A sum of squares for spinless fermions on an open chain of five sites

The c are fermion operators, and n = c†c. There are N particles. Enclose the lowest eigenvalue E₀ of
  (a) H = 2n₁n₂ + 2n₂n₃ + 2n₃n₄ + 2n₄n₅ − (c†₁c₂ + 3c†₂c₃ + 3c†₃c₄ + c†₄c₅ + h.c.); N = 3
  (b) H = 2n₁n₂ + 3n₂n₃ + 3n₃n₄ + 2n₄n₅ − (2c†₁c₂ + 2c†₂c₃ + 2c†₃c₄ + 2c†₄c₅ + h.c.); N = 2

Bounds are rounded outwards (lower ones down, upper ones up). Unless stated otherwise, percentages come from the rounded numbers as printed.

(a) The aim is to write the energy as a constant plus squares A†A, whose means cannot be negative. H is unchanged by complex conjugation and the site permutation (1 5)(2 4). Average the ground state over the group that these generate, and write ≃ between operators that then have equal means. Then H ≃ −4c†₁c₂ − 12c†₂c₃ + 4n₁n₂ + 4n₂n₃. Take
  A₁ = 3c₁ − 10c₂ + 8c₃ − 2c₄
    A₁†A₁ = 9n₁ + 100n₂ + 64n₃ + 4n₄ − (30c†₁c₂ − 24c†₁c₃ + 6c†₁c₄ + 80c†₂c₃ − 20c†₂c₄ + 16c†₃c₄ + h.c.) ≃ 9n₁ + 104n₂ + 64n₃ − 60c†₁c₂ + 48c†₁c₃ − 12c†₁c₄ − 192c†₂c₃ + 40c†₂c₄
  A₂ = 6c†₁ + 9c†₂ + 2c†₃ − 5n₁c†₂
    A₂†A₂ = 121 − 101n₁ − 81n₂ − 4n₃ + 65n₁n₂ − (24c†₁c₂ + 12c†₁c₃ + 18c†₂c₃ − 10n₁c†₂c₃ + h.c.) ≃ 121 − 101n₁ − 81n₂ − 4n₃ − 48c†₁c₂ − 24c†₁c₃ − 36c†₂c₃ + 65n₁n₂ + 20n₁c†₂c₃
  A₃ = 6c†₂ + 13c†₃ + 3c†₄ − 6n₄c†₃
    A₃†A₃ = 214 − 36n₂ − 169n₃ − 129n₄ + 120n₃n₄ − (78c†₂c₃ + 18c†₂c₄ + 21c†₃c₄ − 36n₄c†₂c₃ + h.c.) ≃ 214 − 165n₂ − 169n₃ − 198c†₂c₃ − 36c†₂c₄ + 120n₂n₃ + 72n₂c†₃c₄
  A₄ = n₃ + 2c†₂c₃ − 3c†₃c₂ − 3n₁n₂ + 4n₃n₄
    A₄†A₄ = 9n₂ + 5n₃ + 9n₁n₂ − 13n₂n₃ + 24n₃n₄ − 6n₁n₂n₃ − 24n₁n₂n₃n₄ − (3c†₂c₃ + 6n₁c†₂c₃ + 12n₄c†₂c₃ + h.c.) ≃ 9n₂ + 5n₃ − 6c†₂c₃ + 9n₁n₂ + 11n₂n₃ − 12n₁c†₂c₃ − 24n₂c†₃c₄ − 6n₁n₂n₃ − 24n₁n₂n₃n₄
  (Σn − 3) ≃ −3 + 2n₁ + 2n₂ + n₃, whose mean is 0
Let W = A₁†A₁ + 2A₂†A₂ + A₃†A₃ + 3A₄†A₄ + 98(Σn − 3), and compare it with the energy term by term:
operator | coefficient in W | in 40H
c†₁c₂ | −60 + 2·(−48) = −156 | −160
c†₂c₃ | −192 + 2·(−36) − 198 + 3·(−6) = −480 | −480
n₁n₂ | 2·65 + 3·9 = 157 | 160
n₂n₃ | 120 + 3·11 = 153 | 160
n₁ | 9 + 2·(−101) + 98·2 = 3 | 0
c†₁c₃ | 48 + 2·(−24) = 0 | 0
c†₁c₄ | −12 | 0
n₂ | 104 + 2·(−81) − 165 + 3·9 + 98·2 = 0 | 0
c†₂c₄ | 40 − 36 = 4 | 0
n₃ | 64 + 2·(−4) − 169 + 3·5 + 98 = 0 | 0
n₁c†₂c₃ | 2·20 + 3·(−12) = 4 | 0
n₂c†₃c₄ | 72 + 3·(−24) = 0 | 0
n₁n₂n₃ | 3·(−6) = −18 | 0
n₁n₂n₃n₄ | 3·(−24) = −72 | 0
1 | 2·121 + 214 + 98·(−3) = 162 | 0
So 40H ≃ W − 162 − 3n₁ − 4c†₁c₂ + 12c†₁c₄ − 4c†₂c₄ + 3n₁n₂ + 7n₂n₃ − 4n₁c†₂c₃ + 18n₁n₂n₃ + 72n₁n₂n₃n₄. As ⟨W⟩ ≥ 0 and products of n's have means in [0, 1] and the other terms in [−½, ½], E₀ ≥ (−162 − 3 − 2 − 6 − 2 − 2)/40 = −4.425.

For an upper bound, take the state (unnormalized; a ket lists its sites' occupations, and its own creation operators stand in the order of those sites):
  |11100⟩ + 2|11010⟩ + 4|11001⟩ + 2|10110⟩ + 7|10101⟩ + 4|10011⟩ + |01110⟩ + 2|01101⟩ + 2|01011⟩ + |00111⟩ on sites 1, 2, 3, 4 and 5, with ⟨c†₁c₂⟩ = ⟨c†₄c₅⟩ = 6/25, ⟨c†₂c₃⟩ = ⟨c†₃c₄⟩ = 17/50, ⟨n₁n₂⟩ = ⟨n₄n₅⟩ = 21/100, ⟨n₂n₃⟩ = ⟨n₃n₄⟩ = 3/50
This gives −4·(6/25) − 12·(17/50) = −126/25 from the hopping and 4·(21/100) + 4·(3/50) = 27/25 from the interaction. So ⟨H⟩ = −3.96.

Hence −4.425 ≤ E₀ ≤ −3.96, a gap of 9.2% of the energy that the trial state gains by hopping (5.04). Numerically (uncertified) E₀ ≈ −4.0058, so the lower bound has 90% of the slack. Of the unrounded lower bound's slack in the ground state, in shares rounded to add up, the squares in turn hold 9%, 7%, 15%, 15%, and the leftover terms 54%.

(b) Average as before. Then H ≃ −8c†₁c₂ − 8c†₂c₃ + 4n₁n₂ + 6n₂n₃. Take
  A₁ = 2c₃ − 4c₄ + 4c₅ − n₂c₃
    A₁†A₁ = 4n₃ + 16n₄ + 16n₅ − 3n₂n₃ − (8c†₃c₄ − 8c†₃c₅ + 16c†₄c₅ − 4n₂c†₃c₄ + 4n₂c†₃c₅ + h.c.) ≃ 16n₁ + 16n₂ + 4n₃ − 32c†₁c₂ + 16c†₁c₃ − 16c†₂c₃ − 3n₂n₃ + 8n₂c†₃c₄ − 8n₄c†₁c₃
  A₂ = 2c†₁ + 2c†₂ + 2c†₃ − n₄c†₃
    A₂†A₂ = 12 − 4n₁ − 4n₂ − 4n₃ − 3n₄ + 3n₃n₄ − (4c†₁c₂ + 4c†₁c₃ + 4c†₂c₃ − 2n₄c†₁c₃ − 2n₄c†₂c₃ + h.c.) ≃ 12 − 4n₁ − 7n₂ − 4n₃ − 8c†₁c₂ − 8c†₁c₃ − 8c†₂c₃ + 3n₂n₃ + 4n₂c†₃c₄ + 4n₄c†₁c₃
  A₃ = 5n₃ − 4c†₃c₂ + 6n₃n₄
    A₃†A₃ = 16n₂ + 25n₃ − 16n₂n₃ + 96n₃n₄ − (20c†₂c₃ + 24n₄c†₂c₃ + h.c.) ≃ 16n₂ + 25n₃ − 40c†₂c₃ + 80n₂n₃ − 48n₂c†₃c₄
  (Σn − 2) ≃ −2 + 2n₁ + 2n₂ + n₃, whose mean is 0
Let W = 3A₁†A₁ + 6A₂†A₂ + A₃†A₃ − 12(Σn − 2):
operator | in W | in 18H
c†₁c₂ | 3·(−32) + 6·(−8) = −144 | −144
c†₂c₃ | 3·(−16) + 6·(−8) − 40 = −136 | −144
n₁n₂ | 0 | 72
n₂n₃ | 3·(−3) + 6·3 + 80 = 89 | 108
n₃ | 3·4 + 6·(−4) + 25 − 12 = 1 | 0
c†₁c₃ | 3·16 + 6·(−8) = 0 | 0
n₂ | 3·16 + 6·(−7) + 16 − 12·2 = −2 | 0
n₂c†₃c₄ | 3·8 + 6·4 − 48 = 0 | 0
n₁ | 3·16 + 6·(−4) − 12·2 = 0 | 0
n₄c†₁c₃ | 3·(−8) + 6·4 = 0 | 0
1 | 6·12 − 12·(−2) = 96 | 0
So 18H ≃ W − 96 + 2n₂ − n₃ − 8c†₂c₃ + 72n₁n₂ + 19n₂n₃. Thus E₀ ≥ (−96 − 1 − 4)/18 = −101/18 ≥ −5.6112.

For an upper bound, take the state:
  |11000⟩ + 3|10100⟩ + 5|10010⟩ + 4|10001⟩ + 2|01100⟩ + 6|01010⟩ + 5|01001⟩ + 2|00110⟩ + 3|00101⟩ + |00011⟩ on sites 1, 2, 3, 4 and 5, with ⟨c†₁c₂⟩ = ⟨c†₄c₅⟩ = 28/65, ⟨c†₂c₃⟩ = ⟨c†₃c₄⟩ = 3/13, ⟨n₁n₂⟩ = ⟨n₄n₅⟩ = 1/130, ⟨n₂n₃⟩ = ⟨n₃n₄⟩ = 2/65
This gives −8·(28/65) − 8·(3/13) = −344/65 from the hopping and 4·(1/130) + 6·(2/65) = 14/65 from the interaction. So ⟨H⟩ = −66/13 ≤ −5.0769.

Hence −5.6112 ≤ E₀ ≤ −5.0769, a gap of 10% of the energy that the trial state gains by hopping (5.292). Numerically E₀ ≈ −5.0929, so the lower bound has 97% of the slack. The squares hold 7%, 16%, 24%, and the leftover terms 53%.